Two-electron density-matrix bounds for the p-benzoquinone radical anion (C₆H₄O₂⁻) with C2–H1 at 1.6 Å, (7e, 7o)

The model geometry is planar D2h, with these bond lengths in Å: C1–O1, C4–O2 1.26; C1–C2, C1–C6, C3–C4, C4–C5 1.44; C2–C3, C5–C6 1.36; C2–H1, C3–H2, C5–H3, C6–H4 1.09. Angles: C6–C1–C2 115°, H1–C2–C1 117°. From there C2–H1 is set to 1.6 Å, the pieces moving rigidly. H is the Coulomb Hamiltonian of 7 electrons in the 7 natural orbitals of a ²A″ CASSCF/6-31G solution, with 25 inner orbitals (22 a′, 3 a″) kept full. This finite model is defined by its integrals in double precision, and its lower bounds say nothing about the continuum.

Orbitals (Cs labels; main atomic weights):
1 (a′): σ(C2–C3); C3 2p 39%, C2 2p 32%
2 (a″): π(C2–C3); C2 2p 47%, C3 2p 46%
3 (a′): σ(C2–H1); H1 1s 50%, C2 2p 39%
4 (a″): mixed π; O1 2p 19%, O2 2p 17%, C1 2p 13%
5 (a′): σ*(C2–H1); H1 1s 49%, C2 2p 34%
6 (a″): π*(C2–C3); C2 2p 42%, C3 2p 40%
7 (a′): σ*(C2–C3); C2 2p 30%, C3 2p 27%, C3 2s 22%

The determinant Φ with occupations |2221000⟩ and unpaired spins up lies at −379.0129 hartree. E is H's lowest doublet eigenvalue, in millihartree (mEh) from there, and −E will be called the correlation energy. How closely does each positivity condition bound E, and what does it forbid?

Energy bounds are rounded outwards (lower ones down, upper ones up). The gaps and percentages that follow come from the printed numbers, and are rounded down where marked ≥.

⟨H⟩ is linear in the one- and two-electron density matrices (the moments), so its minimum under conditions that every state obeys is a lower bound, here certified in interval arithmetic. The minimizing moments are called the optimum. With annihilators a, occupations n = a†a and their total N, ⟨B†B⟩ ≥ 0 for any linear combination B of monomials aa (D), a†a† (Q) or a†a (G). For aaa (T1) or a†aa (T2), the three-electron terms cancel in ⟨B†B + BB†⟩ ≥ 0. With S_z = S = 1/2, the sum rules are ⟨X(N↑ − 4)⟩ = ⟨X(N↓ − 3)⟩ = ⟨XS₊⟩ = 0 for X = 1 or a†a. They fix 6 ↑↑, 12 ↑↓ and 3 ↓↓ electron pairs, and 3, 12 and 6 hole pairs. The 903 distinct moments fill blocks of these sizes.
operators | A′ | A″
D, Q, ΔS_z = 0 | 25 | 24
D, Q, ΔS_z = ±1 | 9 | 12
G, ΔS_z = 0 | 50 | 48
G, ΔS_z = ±1 | 25 | 24
T1, ΔS_z = ±1/2 | 72 | 75
T1, ΔS_z = ±3/2 | 16 | 19
T2, ΔS_z = ±1/2 | 244 | 246
T2, ΔS_z = ±3/2 | 72 | 75

H couples Φ by V = 166 mEh to a function with occupations |2201200⟩ that lies Δ = 782 above it, so those two alone reach about Δ/2 − √(V² + Δ²/4) = −34. Full CI (392 ²A″ functions) gives a state Ψ with the leading weights |2221000⟩ 0.921, |2201200⟩ 0.036, |2021020⟩ 0.016, |1121011⟩ 0.0075, |2022010⟩ 0.0055, |2111110⟩ 0.0035 and occupations 1.981, 1.940, 1.918, 1.006, 0.083, 0.054, 0.018. Ψ proves E ≤ −89.908 and is numerically exact, so a lower bound's gap to that is its own slack. Among cheaper upper bounds, CISD (85 functions) gives −85.3, CISDT (233 functions) gives −85.6 and CISDTQ (353 functions) gives −89.841, with excitations counted by orbital occupations.

In the ladder, Pauli caps each spin orbital at one electron. An eigenvalue is the least value of a condition's mean square over B with coefficients of norm 1, and the last column has those below −10⁻⁵ of the next two conditions, at each optimum.
conditions | E ≥ | gap | gap over −E | seconds | eigenvalues
D | −2747 | 2657.092 | 2955% | 0.4 | Q −2.5, G −8.8
D+Pauli | −1801 | 1711.092 | 1903% | 0.3 | Q −1.0, G −4.5
DQ | −357 | 267.092 | 297% | 0.4 | G −0.97, T1 −0.27
DG | −99.20 | 9.292 | 10% | 0.6 | Q −0.037, T1 −0.037
DQG | −96.29 | 6.382 | 7.1% | 0.7 | T1 −0.0090, T2 −0.012
DQG+T1 | −91.558 | 1.650 | 1.8% | 1.4 | T2 −0.0014
DQG+T2 | −90.161 | 0.253 | 0.28% | 8.6 | T1 −0.00001
DQG+T1+T2 | −90.160 | 0.252 | 0.28% | 10 | –

D alone lets orbital 1 [σ(C2–C3)] hold 3.41 electrons, and Pauli closes 36% of the D gap.

The D+Pauli optimum violates Q, for example on orbital 1 [σ(C2–C3)]. For B = a†₁↑a†₁↓, B†B = (1−n₁↑)(1−n₁↓) = 1 − n₁↑ − n₁↓ + n₁↑n₁↓ has the mean 0.004 in Ψ, but −0.931 in that optimum. In all, Q closes 84% of the D+Pauli gap. Imposing this inequality alone gives E ≥ −1608, or 13% of the gain from Q.

The DQ optimum violates G, for example on orbitals 3 [σ(C2–H1)], 5 [σ*(C2–H1)] and 7 [σ*(C2–C3)]. Take B₁ = a†₃↑a₇↓ and B₂ = a†₅↑a₇↓.
rounded mean of | Ψ | DQ
B₁†B₁ = (1−n₃↑)n₇↓ = n₇↓ − n₃↑n₇↓ | 0.001 | 0.007
B₂†B₂ = (1−n₅↑)n₇↓ = n₇↓ − n₅↑n₇↓ | 0.008 | −0.024
B₁†B₂ = −n₇↓a†₅↑a₃↑ | 0.000 | 0.083
The last column's −0.024 for B₂ is already impossible, and the cross term makes it worse. For B = B₁ − B₂, ⟨B†B⟩ = 0.007 − 0.024 − 2×0.083 = −0.183, against 0.009 in Ψ. In all, G closes 98% of the DQ gap. Imposing this 2×2 block alone gives E ≥ −355, or 0.8% of the gain from G. All of G on these 3 orbitals gives E ≥ −354, or 1.2% of that gain.

The DG optimum violates Q, for example on orbitals 1 [σ(C2–C3)], 3 [σ(C2–H1)] and 5 [σ*(C2–H1)]. Take B₁ = a†₅↑a†₅↓, B₂ = a†₃↑a†₃↓ and B₃ = a†₁↑a†₁↓.
rounded mean of | Ψ | DG
B₁†B₁ = (1−n₅↑)(1−n₅↓) = 1 − n₅↑ − n₅↓ + n₅↑n₅↓ | 0.955 | 0.953
B₂†B₂ = (1−n₃↑)(1−n₃↓) = 1 − n₃↑ − n₃↓ + n₃↑n₃↓ | 0.038 | 0.039
B₃†B₃ = (1−n₁↑)(1−n₁↓) = 1 − n₁↑ − n₁↓ + n₁↑n₁↓ | 0.004 | 0.005
B₁†B₂ = a₅↓a₅↑a†₃↑a†₃↓ = a†₃↑a†₃↓a₅↓a₅↑ | −0.189 | −0.198
B₁†B₃ = a₅↓a₅↑a†₁↑a†₁↓ = a†₁↑a†₁↓a₅↓a₅↑ | −0.009 | −0.059
B₂†B₃ = a₃↓a₃↑a†₁↑a†₁↓ = a†₁↑a†₁↓a₃↓a₃↑ | 0.002 | −0.005
For B = B₁ + 3B₂ + 3B₃, the last column gives ⟨B†B⟩ = 0.953 + 9×0.039 + 9×0.005 − 6×0.198 − 6×0.059 − 18×0.005 = −0.283, against 0.181 in Ψ. In all, Q closes 31% of the DG gap. Imposing this 3×3 block alone gives E ≥ −98.48, or 25% of the gain from Q. All of Q on these 3 orbitals gives E ≥ −98.23, or 33% of that gain.

The DQG optimum violates T1, for example on orbitals 2 [π(C2–C3)], 3 [σ(C2–H1)], 5 [σ*(C2–H1)] and 6 [π*(C2–C3)]. Take B₁ = a₅↓a₅↑a₂↓ and B₂ = a₆↑a₅↓a₃↓ (braces are anticommutators).
rounded mean of | Ψ | DQG
{B₁†, B₁} = n₂↓n₅↑n₅↓ + (1−n₂↓)(1−n₅↑)(1−n₅↓) = 1 − n₂↓ − n₅↑ − n₅↓ + n₂↓n₅↑ + n₂↓n₅↓ + n₅↑n₅↓ | 0.0634 | 0.0651
{B₂†, B₂} = n₃↓n₅↓n₆↑ + (1−n₃↓)(1−n₅↓)(1−n₆↑) | 0.0026 | 0.0001
{B₁†, B₂} = −[n₅↓ + (1−n₅↓)]a†₂↓a†₅↑a₆↑a₃↓ = −a†₂↓a†₅↑a₆↑a₃↓ | 0.0103 | 0.0163
In the last column the cross term's size exceeds the Cauchy–Schwarz limit √(0.0651×0.0001) = 0.0026. For B = B₁ − 3B₂, ⟨B†B + BB†⟩ = 0.0651 + 9×0.0001 − 6×0.0163 = −0.0318, against 0.0250 in Ψ. In all, T1 closes 74% of the DQG gap. Imposing this 2×2 block alone gives E ≥ −96.17, or 2.5% of the gain from T1. All of T1 on these 4 orbitals gives E ≥ −95.62, or 14% of that gain.

The DQG optimum violates T2, for example on orbitals 2 [π(C2–C3)], 3 [σ(C2–H1)], 5 [σ*(C2–H1)] and 6 [π*(C2–C3)]. Take B₁ = a†₃↑a₅↑a₂↓ and B₂ = a†₃↑a₆↑a₃↓.
rounded mean of | Ψ | DQG
{B₁†, B₁} = n₂↓(1−n₃↑)n₅↑ + (1−n₂↓)n₃↑(1−n₅↑) = n₃↑ − n₂↓n₃↑ + n₂↓n₅↑ − n₃↑n₅↑ | 0.064 | 0.064
{B₂†, B₂} = (1−n₃↑)n₃↓n₆↑ + n₃↑(1−n₃↓)(1−n₆↑) | 0.003 | 0.000
{B₁†, B₂} = [(1−n₃↑) + n₃↑]a†₂↓a†₅↑a₆↑a₃↓ = a†₂↓a†₅↑a₆↑a₃↓ | −0.010 | −0.016
In the last column B₂ has a mean square of about zero, which by Cauchy–Schwarz leaves no room for such a cross term. For B = B₁ + 3B₂, ⟨B†B + BB†⟩ = 0.064 + 9×0.000 − 6×0.016 = −0.032, against 0.031 in Ψ. In all, T2 closes 96% of the DQG gap. Imposing this 2×2 block alone gives E ≥ −96.26, or 0.5% of the gain from T2. All of T2 on these 4 orbitals gives E ≥ −95.39, or 15% of that gain.

The DQG+T1 optimum violates T2, for example on orbitals 1 [σ(C2–C3)], 2 [π(C2–C3)], 3 [σ(C2–H1)] and 7 [σ*(C2–C3)]. Take B₁ = a†₇↑a₇↓a₂↓, B₂ = a†₁↑a₂↓a₁↓ and B₃ = a†₃↑a₃↓a₂↓.
rounded mean of | Ψ | DQG+T1
{B₁†, B₁} = n₂↓(1−n₇↑)n₇↓ + (1−n₂↓)n₇↑(1−n₇↓) = n₇↑ − n₂↓n₇↑ + n₂↓n₇↓ − n₇↑n₇↓ | 0.00663 | 0.00703
{B₂†, B₂} = (1−n₁↑)n₁↓n₂↓ + n₁↑(1−n₁↓)(1−n₂↓) | 0.00271 | 0.00244
{B₃†, B₃} = n₂↓(1−n₃↑)n₃↓ + (1−n₂↓)n₃↑(1−n₃↓) | 0.00107 | 0.00095
{B₁†, B₂} = −[n₂↓ + (1−n₂↓)]a†₁↑a†₇↓a₇↑a₁↓ = −a†₁↑a†₇↓a₇↑a₁↓ | 0.00373 | 0.00387
{B₁†, B₃} = [n₂↓ + (1−n₂↓)]a†₃↑a†₇↓a₇↑a₃↓ = a†₃↑a†₇↓a₇↑a₃↓ | −0.00009 | 0.00003
{B₂†, B₃} = −[n₂↓ + (1−n₂↓)]a†₁↓a†₃↑a₃↓a₁↑ = −a†₁↓a†₃↑a₃↓a₁↑ | 0.00045 | 0.00074
For B = B₁ − 2B₂ + B₃, the last column gives ⟨B†B + BB†⟩ = 0.00703 + 4×0.00244 + 0.00095 − 4×0.00387 + 2×0.00003 − 4×0.00074 = −0.00064, against 0.00164 in Ψ. In all, T2 closes 85% of the DQG+T1 gap. Imposing this 3×3 block alone gives E ≥ −91.555, or 0.2% of the gain from T2. All of T2 on these 4 orbitals gives E ≥ −91.549, or 0.6% of that gain.

The optima's moments, here and above, are uncertified. In this selection, n with no arrow counts both spins, and S is an orbital's spin.
rounded mean of | Ψ | DQG+T1+T2 | DQG+T1 | DQG | DQ
n₁ | 1.981 | 1.981 | 1.980 | 1.979 | 1.782
n₂ | 1.940 | 1.939 | 1.936 | 1.928 | 1.719
n₃ | 1.918 | 1.918 | 1.916 | 1.913 | 1.639
n₄ | 1.006 | 1.006 | 1.007 | 1.009 | 1.018
n₅ | 0.083 | 0.083 | 0.085 | 0.089 | 0.362
n₆ | 0.054 | 0.054 | 0.056 | 0.062 | 0.264
n₇ | 0.018 | 0.019 | 0.019 | 0.020 | 0.216
a†₅↑a†₅↓a₃↓a₃↑ | −0.189 | −0.189 | −0.191 | −0.196 | −0.205
a†₆↑a†₆↓a₂↓a₂↑ | −0.128 | −0.128 | −0.129 | −0.133 | −0.313
a†₇↑a†₇↓a₁↓a₁↑ | −0.058 | −0.059 | −0.060 | −0.065 | −0.156
S₁·S₇ | −0.006 | −0.006 | −0.006 | −0.006 | 0.003
S₂·S₆ | −0.005 | −0.005 | −0.005 | −0.005 | 0.007

So −90.160 ≤ E ≤ −89.908. CISD provably holds at least 85.3/96.29 ≥ 88.5% of the correlation energy by DQG, and 85.3/90.160 ≥ 94.6% by DQG+T1+T2.